Temple and Schur bounds for Cu₄Ni as a 5-site fragment of the triangular lattice

Sites 1, 2, 3, 4 are Cu²⁺ (s = 1/2); site 5 is Ni²⁺ (s = 1). H = Σ J Sᵢ·Sⱼ over 6 bonds (model values, cm⁻¹):
J = 60 on 3–5, 4–5
J = 45 on 2–3
J = 40 on 1–2, 2–4
J = 30 on 3–4
Bound E(S), the lowest energy of total spin S, and find the ground state's spin.

Bounds are rounded outwards (lower ones down, upper ones up), and the squared elements w and the terms of Schur's sum are rounded up. Errors and differences come from the printed numbers.

With S(…) summing spins, H is H₀ = 30 S₃·S₄ + 60 S(2,5)·S(3,4) plus V = 40 S₁·S₂ − 15 S₂·S₃ − 20 S₂·S₄. If S(2,5), S(3,4) and S(2,3,4,5) have spins a, b and c, H₀ has Kambe's levels ε = −30 a(a+1) − 15 b(b+1) + 30 c(c+1) − 22.5. Piece by piece,
  40 S₁·S₂ ≥ −40×(1/2)×(1/2 + 1) = −30
  −15 S₂·S₃ ≥ −15×(1/2)×(1/2) = −3.75
  −20 S₂·S₄ ≥ −20×(1/2)×(1/2) = −5
So V ≥ −30 − 3.75 − 5 = −38.75.

By Weyl, a sector's nth level is at least its nth ε − 38.75; ρ is this bound for n = 2. Its first Kambe state has ⟨H⟩ = η ≥ E, where each bond of V adds J × projection factors × the dot product of the groups it joins. V's squared elements w to other states follow from 6j symbols, and only nonzero ones are listed. Temple gives E ≥ η − Σw/(ρ − η) if η < ρ. The Schur complement gives E ≥ L if L < ρ and Σ w/(ε − 38.75 − L) ≤ η − L.

S = 0, 3 multiplets: (a, b, c) = (3/2, 1, 1/2) at ε = −142.5, (1/2, 1, 1/2) at −52.5, (1/2, 0, 1/2) at −22.5.
  η = −142.5 + 40×(5/9)×(−3/4) − 15×(1/3)×(1/2)×(−5/2) − 20×(1/3)×(1/2)×(−5/2) = −1735/12, between −144.584 and −144.583, and ρ = −91.25.
  To (1/2, 1, 1/2) at −52.5: w = (2×40 + 15 + 20)²×1/18 < 734.8
  To (1/2, 0, 1/2) at −22.5: w = (−15 + 20)²×1/6 < 4.167
  Temple: E ≥ −144.584 − 738.967/53.333 ≥ −158.44.
  Schur: L = −155.98 works, as 734.8/64.73 + 4.167/94.73 ≤ 11.352 + 0.044 = 11.396 ≤ 11.396.

S = 1, 6 multiplets: (a, b, c) = (3/2, 1, 1/2) at ε = −142.5, (1/2, 1, 1/2) at −52.5, (3/2, 1, 3/2) at −52.5, (1/2, 0, 1/2) at −22.5, …
  η = −142.5 + 40×(5/9)×(1/4) − 15×(1/3)×(1/2)×(−5/2) − 20×(1/3)×(1/2)×(−5/2) = −4405/36, between −122.362 and −122.361, and ρ = −91.25.
  To (1/2, 1, 1/2) at −52.5: w = (2×40 − 3×15 − 3×20)²×1/162 < 3.859
  To (3/2, 1, 3/2) at −52.5: w = 40²×5/81 < 98.77
  To (1/2, 0, 1/2) at −22.5: w = (−15 + 20)²×1/6 < 4.167
  To (1/2, 1, 3/2) at 37.5: w = 40²×1/81 < 19.76
  Temple: E ≥ −122.362 − 126.556/31.111 ≥ −126.43.
  Schur: L = −125.58 works, as 3.859/34.33 + 98.77/34.33 + 4.167/64.33 + 19.76/124.33 ≤ 0.113 + 2.878 + 0.065 + 0.159 = 3.215 ≤ 3.218.

Diagonalization certifies −152.680 ≤ E(0) ≤ −152.679. Errors from that upper end, relative to η − E ≈ −144.583 + 152.679 = 8.096, with Schur and Ritz keeping the lowest Kambe states exactly:
  Weyl: ≥ −181.25 (353%)
  Temple: ≥ −158.44 (71%)
  1 state: ≥ −155.98 (41%), ≤ −144.583 (100%)
  2 states: ≥ −152.692 (0.16%), ≤ −152.657 (0.27%)
Second-order perturbation theory, −144.583 − 734.8/90 − 4.167/120 ≈ −152.78, is too low by 1.2% of η − E.

For other spins Weyl gives E(2) ≥ −91.25 from (3/2, 1, 3/2), E(3) ≥ 58.75 from (3/2, 1, 5/2). So S = 0 is lowest, by between −125.58 + 152.679 = 27.099 and −122.361 + 152.68 = 30.319 cm⁻¹.